Saturation field of competing exchange on a six-coordinated hexagonal net, J = (−1, 1)

Spins 1/2 sit on an infinite six-coordinated hexagonal net. Its 3D cell has six sites (A1 to A6), and A2(0,−1,0) is A2 shifted by (0,−1,0) cells. Each cell's 18 bonds form two symmetry classes:
class 1, J₁ = −1: A1–A2(0,−1,0), A1–A5, A2–A3, A3–A4, A4–A6(0,1,−1), A5–A6 (making chains)
class 2, J₂ = 1: A1–A2, A1–A2(1,−1,0), A1–A5(1,0,0), A1–A5(−1,−1,0), A2–A3(0,−1,0), A2–A3(1,1,0), A3–A4(1,0,0), A3–A4(−1,−1,0), A4–A6(0,0,−1), A4–A6(−1,1,−1), A5–A6(0,−1,0), A5–A6(1,1,0) (making separate nets)
H = Σ J Sᵢ·Sⱼ − h Σ Sᶻᵢ counts each bond once, with ħ = 1. Bound h*, the least h at which the fully polarized state is a ground state.

Bounds are rounded outwards (lower ones down, upper ones up), and a tiny safety margin can shift even round values. Gaps come from the printed bounds.

Let p₁, p₂ average the singlet projector Π = 1/4 − S·S by class, and n average ν = 1/2 − Sᶻ. A cell's energy exceeds the polarized state's by 6p₁ − 12p₂ + 6hn. Since 0 ≤ Πᵢⱼ ≤ νᵢ + νⱼ, and the antiferromagnetic couplings sum to 4 at A1, h* ≤ 4.

Give a magnon, or one flipped spin, the amplitudes u = 1, −2, −2, −1, 2, 2 on A1, A2, A3, A4, A5, A6, changing sign with each step along the second axis. A bond's Π is then (Δu)²/2, and by class Σ(Δu)² is 4 × 1² = 4 and 4 × 1² + 4 × 3² + 4 × 4² = 104. So h* ≥ (−4 + 104)/(2 × 18) = 25/9 > 2.777.

This optimized state lies below the polarized one for h under its entry, by interval arithmetic.
state | h* ≥
one magnon, with Bloch phases (120°, 120°, 0°) per cell | 3.645
A search for compact bound states of two, three or four magnons found none that beats one magnon.

Spread the coefficients of 6p₁ − 12p₂ + 6hn over a cluster to make an operator W, perhaps with added terms whose weights cancel over equivalent places. If W ≥ 0, then summing its symmetry copies shows that no state lies below the polarized one, so h* ≤ h. Here are two of 24 clusters tried with tuned weights, each the best trade-off of bound and simplicity in its size range:
I, a class-1 bond with two of its ten neighbours: A1, A2(0,−1,0), A2, A1(−1,0,0)
II, a hexagon with one of its 22 neighbours: A1, A2, A3, A2(−1,−1,0), A1(−1,0,0), A2(0,−1,0), A1(0,1,0)
The table has the best h at which a search by Newton's method certified each, to 0.001, with the number of free weights in brackets.
cluster | sites | equal weights | tuned weights | added pair terms | added three-site terms | gap relative to 3.645 | seconds
I | 4 | 4.001 | 4.001 (1) | none free | none free | 9.8% | 0.3
II | 7 | 4.331 | 3.646 (11) | 3.646 (33) | 3.646 (83) | 0.027% | 0.7

At h = 3.65, number the sites of II from 1 to 7 and share out these weights evenly:
Π, class 1, total 6: 2 over 1–6; 2 over 2–3; 0 over 2–7; 2 over 4–5
Π, class 2, total −12: −4 over 1–2; −4 over 3–4; −4 over 5–6
ν, total 21.9: 3.649 over 1; 3.649 over 2; 3.649 over 3; 3.649 over 4; 3.649 over 5; 3.651 over 6; 0.004 over 7
With 1 to 6 flipped spins, W's lowest levels are 0.0032, 0.0073, 0.13, 0.22, 7.4, 15, and no other sector of flipped spins goes below the least of them. Interval Cholesky factorization proves W ≥ 0.0032 outside the polarized state, where it vanishes, so h* ≤ 3.65. The table's 3.646 comes from a separate certificate at that h, with the weights tuned to seven decimals.

The best upper bound is the table's entry for II with tuned weights, whose certificate isn't printed. So 3.645 ≤ h* ≤ 3.646. The two sides are only 0.001 apart.